Bottom of the lowest band, from local energies, in a square lattice with plane group p4gm

A particle in the infinite continuum has H = −∇² + V, where

V = 15 C₁
C₁ = sin 3x sin 2y − sin 2x sin 3y

Lengths are in units of a/2π and energies of (2πħ/a)²/2m, for a square of side a. Reciprocal vectors G = (h, j) have integer entries, and |G|² = h² + j². Bound the least energy E₀, which is measured from V's mean.

Bounds are rounded outwards (lower ones down, upper ones up). Percentages come from the printed numbers.

Term by term V ≥ −(15×2) = −30, and subdividing the cell proves V ≥ v = −27.3. To improve on E₀ ≥ −27.3, write H = (∇ + ∇S)†·(∇ + ∇S) + ε, with S real and periodic. Here ε = V + ∇²S − |∇S|² is the local energy of exp(−S). The first term is nonnegative and annihilates exp(−S), so min ε ≤ E₀ ≤ max ε (Barta).

Build S from C₁. Each symmetrized wave C below has −∇²C = tC, so its coefficient in ∇Cᵢ·∇Cⱼ is that in CᵢCⱼ times (tᵢ + tⱼ − t)/2.

wave | t | size at most
C₁ | 13 | 2
C₂ = cos x cos y | 2 | 1
C₃ = cos 4x + cos 4y | 16 | 2
C₄ = cos 5x cos y + cos x cos 5y | 26 | 2
C₅ = cos 6x + cos 6y | 36 | 2
C₆ = cos 5x cos 5y | 50 | 1
C₇ = cos 6x cos 4y + cos 4x cos 6y | 52 | 2

C₁² = 1/2 − (1/2) C₂ − (1/4) C₃ + (1/2) C₄ − (1/4) C₅ − (1/2) C₆ + (1/4) C₇, so |∇C₁|² = 13/2 − 6 C₂ − (5/4) C₃ + (5/4) C₅ + 6 C₆ − (13/4) C₇

For S = s₁C₁, ε has mean −6.5 s₁², and its terms include C₁ times 15 − 13 s₁.

The coefficient 15/13 would make ∇²S cancel V. Tuned for a term-by-term estimate, S = 0.43 C₁ gives
ε = −1.20185 + 9.41 C₁ + 1.1094 C₂ + 0.231125 C₃ − 0.231125 C₅ − 1.1094 C₆ + 0.600925 C₇.
The waves add up to at most 23.17 in size, so E₀ ≥ −24.4.

Tuned for the true minimum, S = 0.64 C₁ gives
ε = −2.6624 + 6.68 C₁ + 2.4576 C₂ + 0.512 C₃ − 0.512 C₅ − 2.4576 C₆ + 1.3312 C₇.
Subdivision proves −13.2 ≤ ε ≤ 13 everywhere.

Since min ε is concave in S, it can be maximized numerically, and then proved by subdivision. The listed waves join S in order of their terms' sizes in the last ε above. The shortfall is measured from the upper end of −10.365 ≤ E₀ ≤ −10.364, which Ritz's method and a Schur complement give in 452 fully symmetric functions (the ground state is positive, so it has that symmetry).

waves in S | rounded coefficient of C₁ | E₀ ≥ | relative shortfall | time
C₁ | 0.64 | −13.18 | 27% | 14 ms
+ C₂, C₇ | 0.78 | −11.92 | 15% | 25 ms
+ C₃, C₄, C₅, C₆ | 0.81 | −11.35 | 9.5% | 87 ms
+ 7 more from the previous row's ε | 0.85 | −10.86 | 4.8% | 0.4 s
+ 14 more from the previous row's ε | 0.77 | −10.56 | 1.9% | 1.7 s

Add one wave to C₁ and optimize again. C₇ with a rounded coefficient of 0.035 gives E₀ ≥ −11.92 (removing 45% of the shortfall). C₂, C₃, C₄, C₅ and C₆ each remove little or nothing.

Second-order perturbation theory gives −15²×(1/2)/13 ≈ −8.6538, which is provably too high, by about 17% of |E₀|.